Moment hierarchy for the spin-1/2 Heisenberg model on the bilayer square-kagome lattice, J = (1, 1, 1, 1)

Spins 1/2 sit on the infinite bilayer square-kagome lattice. Its 2D cell has twelve sites (A1 to A4, B1 to B8), and B4(0,1) is B4 shifted by (0,1) cells. Each cell's 30 bonds form four symmetry classes:
class 1, J₁ = 1: A1–B1, A1–B2, A1–B4(0,1), A1–B5(0,1), A2–B3, A2–B6(0,1), A2–B7, A2–B8(0,1), A3–B1, A3–B2(−1,0), A3–B4, A3–B5(−1,0), A4–B3(−1,0), A4–B6, A4–B7, A4–B8(−1,0) (in a layer, making separate nets)
class 2, J₂ = 1: B1–B2, B1–B4, B2–B5, B3–B7, B3–B8, B4–B5, B6–B7, B6–B8 (in a layer, making squares)
class 3, J₃ = 1: A1–A2, A3–A4 (rungs, making dimers)
class 4, J₄ = 1: B1–B7, B2–B3, B4–B6, B5–B8 (rungs, making dimers)
H = Σ J Sᵢ·Sⱼ counts each bond once, with ħ = 1. Bound the ground-state energy per site, e.

Bounds and proved ranges are rounded outwards (lower ends down, upper ends up), and a tiny safety margin can shift even round values. Gaps and percentages come from the printed numbers.

Let c₁, c₂, c₃, c₄ be the means of ⟨S·S⟩ over each class. Then e = (4/3)c₁ + (2/3)c₂ + (1/6)c₃ + (1/3)c₄. Squares give a first bound. Their four-spin terms cancel by S×S = iS, and an unbonded pair is given its extreme S·S.
Let S be A1's spin, and L₁ the sum over B1, B2, B4(0,1), B5(0,1) and L₃ the spin of A2. For U = −2.89 S − 0.45 L₁ − 0.5 L₃ + iS×(0.9 L₁ + L₃) and V = 1.44 + S·(0.9 L₁ + L₃),
  0 ≤ U†·U + V² = 8.337675 + 8.775 S·L₁ + 9.55 S·L₃ + 0.81 L₁² + 1.8 L₁·L₃ + L₃².
On average S·L₁ = 4c₁, S·L₃ = c₃, L₁² ≤ 5 + 4c₂, L₁·L₃ ≤ 1 and L₃² = 0.75, so 35.1 c₁ + 3.24 c₂ + 9.55 c₃ ≥ −14.937675.
Let S be B1's spin, and L₁ the sum over A1, A3, L₂ the sum over B2, B4 and L₄ the spin of B7. For U = −2.89 S − 0.45 L₁ − 0.45 L₂ − 0.5 L₄ + iS×(0.9 L₁ + 0.9 L₂ + L₄) and V = 1.44 + S·(0.9 L₁ + 0.9 L₂ + L₄),
  0 ≤ U†·U + V² = 8.337675 + 8.775 S·L₁ + 8.775 S·L₂ + 9.55 S·L₄ + 0.81 L₁² + 1.62 L₁·L₂ + 1.8 L₁·L₄ + 0.81 L₂² + 1.8 L₂·L₄ + L₄².
On average S·L₁ = 2c₁, S·L₂ = 2c₂, S·L₄ = c₄, L₁² ≤ 2, L₁·L₂ ≤ 0.5 + 2c₁, L₁·L₄ ≤ 0.5, L₂² ≤ 2, L₂·L₄ ≤ 0.5 and L₄² = 0.75, so 20.79 c₁ + 17.55 c₂ + 9.55 c₄ ≥ −14.937675.
Multiplying by 0.01739 and 0.03478 and adding gives e ≥ −0.7793 + R, with the remainder R = −0.00014 c₁ − 0.00007 c₂ + 0.0006 c₃ + 0.00119 c₄ (rounded away from zero). Since c₁ ≤ 1/4, c₂ ≤ 1/4, c₃ ≥ −3/4 and c₄ ≥ −3/4, R ≥ −0.0014. So e ≥ −0.7807.

Any state bounds e from above. These repeat a unit along the given cell vectors, perhaps with commuting or disjoint gates on top, so that interval arithmetic can evaluate them on the infinite lattice.
optimized unit | repeated by | e ≤
twelve unentangled spins | (1,0) (0,1) | −0.375 + 10⁻⁶
twelve spins with 30 commuting gates exp(−iθSᶻSᶻ), one a bond, in local axes | (1,0) (0,1) | −0.5103
one 16-site and one 8-site cluster | (1,1) (1,−1) | −0.5754
one 16-site and one 8-site cluster joined by four 4-site gates | (1,1) (1,−1) | −0.5793

The matrix ⟨P†Q⟩ over any list of operators is positive semidefinite in every state. A ground state averaged over symmetries keeps its energy, so entries can be equated under translations and 16 point operations, and many vanish or coincide by spin symmetries and time reversal. Optimizing over the remaining entries, or moments, is a semidefinite program, whose dual certificate is verified in interval arithmetic. Lists are centred on A1 and B1, with 1 included, and reach is the sum of an operator's sites' distances from the centre, in bonds. For example, with A1, B1, A2 as sites 0 to 2, the matrix's real part, summed over components, includes
P \ Q | S₀ | S₁ | S₂ | iS₀×S₁ | iS₀×S₂
S₀ | 3/4 | c₁ | c₃ | −c₁ | −c₃
S₁ | c₁ | 3/4 | ⟨S₁·S₂⟩ | c₁ | 0
S₂ | c₃ | ⟨S₁·S₂⟩ | 3/4 | 0 | c₃
iS₀×S₁ | −c₁ | c₁ | 0 | 3/8 − (1/2)c₁ | (1/2)⟨S₁·S₂⟩
iS₀×S₂ | −c₃ | 0 | c₃ | (1/2)⟨S₁·S₂⟩ | 3/8 − (1/2)c₃

rung | operators added (how many at each centre) | moments | e ≥ | relative gap to −0.5793 | uncertified c₁, c₂, c₃, c₄ | seconds
1 | Sᵢ to reach 1 (6+6) | 11 | −1.1251 | 94% | −0.38, −0.38, −0.75, −0.75 | <0.1
2 | Sᵢ to reach 3 (36+36) | 76 | −1.1251 | 94% | −0.37, −0.38, −0.75, −0.75 | <0.1
3 | Sᵢ·Sⱼ on bonds to reach 4 (31+29) | 183 | −0.8097 | 40% | −0.25, −0.25, −0.62, −0.62 | <0.1
4 | Sᵢ×Sⱼ on bonds to reach 4 (31+29) | 388 | −0.6609 | 14% | −0.22, −0.23, −0.43, −0.43 | 0.2
5 | rank-2 SᵢSⱼ on bonds to reach 4 (31+29) | 388 | −0.6609 | 14% | −0.22, −0.23, −0.43, −0.43 | 0.2
6 | products of spins two steps apart to reach 2 (60+57) | 870 | −0.6546 | 13% | −0.21, −0.22, −0.46, −0.45 | 0.7
7 | three-spin products to reach 3 (104+104) | 1351 | −0.6328 | 9.2% | −0.19, −0.20, −0.50, −0.49 | 2
8 | Sᵢ×Sⱼ on bonds to reach 6 (69+68); products of spins two steps apart to reach 4 (228+219) | 4409 | −0.6268 | 8.2% | −0.19, −0.20, −0.50, −0.49 | 33
Rank 2 is the symmetric traceless part of the tensor product, and pairs two steps apart get all three products. Three-spin products live on connected triples, as Sᵢ(Sⱼ·Sₖ) and Sᵢ·(Sⱼ×Sₖ). The levels of a two-arm star require c₁ + c₃ ≥ −1, but rungs 1 and 2 have −1.13 and −1.12. Rung 3 has −0.87.

Starting from rung 7's −0.6328, each group of operators is either dropped or extended by one shell, and the extensions' gains were used to choose rung 8:
operators | e ≥ if dropped | next reach (how many) | moments | e ≥ if extended
Sᵢ | −0.6340 | 4 (64+65) | 2089 | −0.6327
Sᵢ·Sⱼ on bonds | −0.6339 | 5 (59+56) | 1644 | −0.6322
Sᵢ×Sⱼ on bonds | −0.6355 | 5 (59+56) | 1935 | −0.6288
rank-2 SᵢSⱼ on bonds | −0.6328 | 5 (59+56) | 2228 | −0.6328
products of spins two steps apart | −0.6336 | 3 (96+99) | 1794 | −0.6302
three-spin products | −0.6546 | not run | – | –
Dropping three-spin products costs most, 0.0218 or 41% of that rung's gap. Of the extensions that were run, that of Sᵢ×Sⱼ on bonds gains most, 0.004 or 7.5% of that rung's gap. Adding Sᵢ·Sⱼ on bonds gained 0.3154 at first, but only 0.0011 of that is lost by dropping them now.

Rung 8 raises the −0.7807 worked out above to −0.6268, with a separate certificate that isn't printed. So −0.6268 ≤ e ≤ −0.5793, which is 0.2043 to 0.2518 below the unentangled state's −0.375. Diagonalizing 12 sites with periods (1,0) (0,1) gives an uncertified −0.6092. Minimizing and maximizing a mean under rung 7 and e ≤ −0.5793 bounds it too.
symmetry-averaged mean | rung 8, uncertified | best trial state | proved range
c₁ | −0.186 | −0.111 | −0.312 to −0.050
c₂ | −0.196 | −0.273 | −0.425 to 0.078
c₃ | −0.499 | −0.591 | not run
c₄ | −0.493 | −0.453 | −0.670 to −0.184
S·S on A1–B3 (2 steps) | 0.123 | not run | 0.007 to 0.200
S·S on A1–B4 (2 steps) | 0.041 | not run | −0.183 to 0.173
S·S on A1–B6 (3 steps) | −0.041 | not run | −0.243 to 0.202
S·S on A1–A4 (3 steps) | −0.051 | not run | not run
S·S on A1–B3(−1,0) (4 steps) | 0.030 | not run | not run

At other values of the spin S, rung 7 and a state with commuting gates, its repeating unit and angles chosen afresh for each row, give these bounds, beside the rung's uncertified means, all divided by S²:
S | e/S² ≥ | e/S² ≤ | relative gap | c₁ | c₂ | c₃ | c₄ | S·S on A1–B3
1 | −2.0207 | −1.7643 | 15% | −0.66 | −0.68 | −1.40 | −1.39 | 0.50
3/2 | −1.8418 | −1.6749 | 10% | −0.60 | −0.62 | −1.25 | −1.25 | 0.50
2 | −1.7533 | −1.6306 | 7.5% | −0.58 | −0.59 | −1.18 | −1.18 | 0.50
5/2 | −1.7007 | −1.6043 | 6.0% | −0.56 | −0.57 | −1.14 | −1.14 | 0.50
3 | −1.6660 | −1.5867 | 5.0% | −0.55 | −0.56 | −1.12 | −1.12 | 0.50